A characteristic polynomial for the four-state quantum Potts model on an open chain of three sites

The bonds ⟨ij⟩ are 1–2, 2–3. Each site has one of four colours. A bond with equal colours has energy J, and each change of one site's colour has amplitude −h. Enclose the lowest eigenvalue E₀ for
  (a) J = 4; h = 1
  (b) J = 6; h = 1
  (c) J = −2; h = 1 on site 2 and 3 elsewhere
  (d) J = 4; h = 1 on site 2 and 3 elsewhere

Bounds are rounded outwards (lower ones down, upper ones up). Percentages come from the rounded numbers as printed.

(a) No off-diagonal element is positive, so by Perron–Frobenius some ground state is nonnegative and has every symmetry. Up to the site permutation (1 3), and renaming the colours, the amplitudes (with their weights) are ψ₁ on AAA (4), ψ₂ on AAB (24), ψ₃ on ABA (12), ψ₄ on ABC (24). The weight w counts the configurations that share an amplitude. H is symmetric for the squared norm Σ wψ², and ⟨H⟩ = Σ wψ(Hψ)/Σ wψ². On the amplitudes, H acts as
  (Hψ)₁ = 8ψ₁ − 6ψ₂ − 3ψ₃
  (Hψ)₂ = −ψ₁ + ψ₂ − ψ₃ − 4ψ₄
  (Hψ)₃ = −ψ₁ − 2ψ₂ − 2ψ₃ − 4ψ₄
  (Hψ)₄ = −4ψ₂ − 2ψ₃ − 3ψ₄
The sums of the principal minors, size by size, are 8 + 1 − 2 − 3 = 4; 2 − 19 − 24 − 4 − 19 − 2 = −66; −35 − 134 − 7 + 4 = −172; 41. So q(x) = det(x − H) = x⁴ − 4x³ − 66x² + 172x + 41.

Expand about a whole number just below the spectrum: q(−8 + u) = u⁴ − 36u³ + 414u² − 1588u + 585. The roots u are real because H is Hermitian, and positive because the signs alternate. With cₖ the coefficient of uᵏ, Σ 1/u = −c₁/c₀ and Σ 1/u² = (c₁² − 2c₀c₂)/c₀², and each sum exceeds the term of the lowest root. Σ 1/u = 1588/585 gives E₀ ≥ −7.6317 (Newton's step), and Σ 1/u² = (1588² − 2·585·414)/585² gives E₀ ≥ −8 + 585/√2037364 ≥ −7.5902. The quotient of the sums is a weighted mean of the roots, so E₀ ≤ −8 + 1588·585/2037364 ≤ −7.5440. The trial state ψ = (2, 3, 5, 5) has Hψ = (−17, −24, −38, −37) and ⟨H⟩ = (−136 − 1728 − 2280 − 4440)/(16 + 216 + 300 + 600) = −2146/283 ≤ −7.5830.

Hence −7.5902 ≤ E₀ ≤ −7.5830, a gap of 0.095% of the trial energy's depth below the best unsymmetrized configuration (at 0). Numerically (uncertified) E₀ ≈ −7.58916, so the upper bound has 86% of the slack.

(b) Now
  (Hψ)₁ = 12ψ₁ − 6ψ₂ − 3ψ₃
  (Hψ)₂ = −ψ₁ + 3ψ₂ − ψ₃ − 4ψ₄
  (Hψ)₃ = −ψ₁ − 2ψ₂ − 2ψ₃ − 4ψ₄
  (Hψ)₄ = −4ψ₂ − 2ψ₃ − 3ψ₄
The minors add to 12 + 3 − 2 − 3 = 10; 30 − 27 − 36 − 8 − 25 − 2 = −68; −105 − 282 − 15 = −402; 27. So q(x) = x⁴ − 10x³ − 68x² + 402x + 27.

Now q(−8 + u) = u⁴ − 42u³ + 556u² − 2478u + 1675. Σ 1/u = 2478/1675 gives E₀ ≥ −7.3241, and Σ 1/u² = (2478² − 2·1675·556)/1675² gives E₀ ≥ −8 + 1675/√4277884 ≥ −7.1902. Their quotient gives E₀ ≤ −8 + 2478·1675/4277884 ≤ −7.0297. The trial state ψ = (1, 2, 4, 4) has Hψ = (−12, −15, −29, −28) and ⟨H⟩ = (−48 − 720 − 1392 − 2688)/(4 + 96 + 192 + 384) = −1212/169 ≤ −7.1715.

Hence −7.1902 ≤ E₀ ≤ −7.1715, a gap of 0.26% of the trial energy's depth below the best unsymmetrized configuration (at 0). Numerically E₀ ≈ −7.1835, so the upper bound has 64% of the slack.

(c) Now
  (Hψ)₁ = −4ψ₁ − 18ψ₂ − 3ψ₃
  (Hψ)₂ = −3ψ₁ − 9ψ₂ − 3ψ₃ − 8ψ₄
  (Hψ)₃ = −ψ₁ − 6ψ₂ − 2ψ₃ − 12ψ₄
  (Hψ)₄ = −8ψ₂ − 6ψ₃ − 7ψ₄
The minors add to −4 − 9 − 2 − 7 = −22; −18 + 5 + 28 − 1 − 58 = −44; 27 + 382 + 253 + 200 = 862; 1363. So q(x) = x⁴ + 22x³ − 44x² − 862x + 1363.

Now q(−23 + u) = u⁴ − 70u³ + 1612u² − 12592u + 10080. Σ 1/u = 787/630 gives E₀ ≥ −22.1995, and Σ 1/u² = (12592² − 2·10080·1612)/10080² gives E₀ ≥ −23 + 10080/√126060544 ≥ −22.1023. Their quotient gives E₀ ≤ −23 + 12592·10080/126060544 ≤ −21.9931. The trial state ψ = (7, 6, 5, 5) has Hψ = (−151, −130, −113, −113) and ⟨H⟩ = (−4228 − 18720 − 6780 − 13560)/(196 + 864 + 300 + 600) = −773/35 ≤ −22.0857.

Hence −22.1023 ≤ E₀ ≤ −22.0857, a gap of 0.092% of the trial energy's depth below the best unsymmetrized configuration (at −4). Numerically E₀ ≈ −22.0997, so the upper bound has 84% of the slack.

(d) Now
  (Hψ)₁ = 8ψ₁ − 18ψ₂ − 3ψ₃
  (Hψ)₂ = −3ψ₁ − 3ψ₂ − 3ψ₃ − 8ψ₄
  (Hψ)₃ = −ψ₁ − 6ψ₂ − 2ψ₃ − 12ψ₄
  (Hψ)₄ = −8ψ₂ − 6ψ₃ − 7ψ₄
The minors add to 8 − 3 − 2 − 7 = −4; −78 − 19 − 56 − 12 − 43 − 58 = −266; −87 + 34 − 443 − 148 = −644; 1105. So q(x) = x⁴ + 4x³ − 266x² + 644x + 1105.

Now q(−20 + u) = u⁴ − 76u³ + 1894u² − 15916u + 9825. Σ 1/u = 15916/9825 gives E₀ ≥ −19.3827, and Σ 1/u² = (15916² − 2·9825·1894)/9825² gives E₀ ≥ −20 + 9825/√216101956 ≥ −19.3317. Their quotient gives E₀ ≤ −20 + 15916·9825/216101956 ≤ −19.2763. The trial state ψ = (3, 4, 5, 5) has Hψ = (−63, −76, −97, −97) and ⟨H⟩ = (−756 − 7296 − 5820 − 11640)/(36 + 384 + 300 + 600) = −1063/55 ≤ −19.3272.

Hence −19.3317 ≤ E₀ ≤ −19.3272, a gap of 0.023% of the trial energy's depth below the best unsymmetrized configuration (at 0). Numerically E₀ ≈ −19.33083, so the upper bound has 81% of the slack.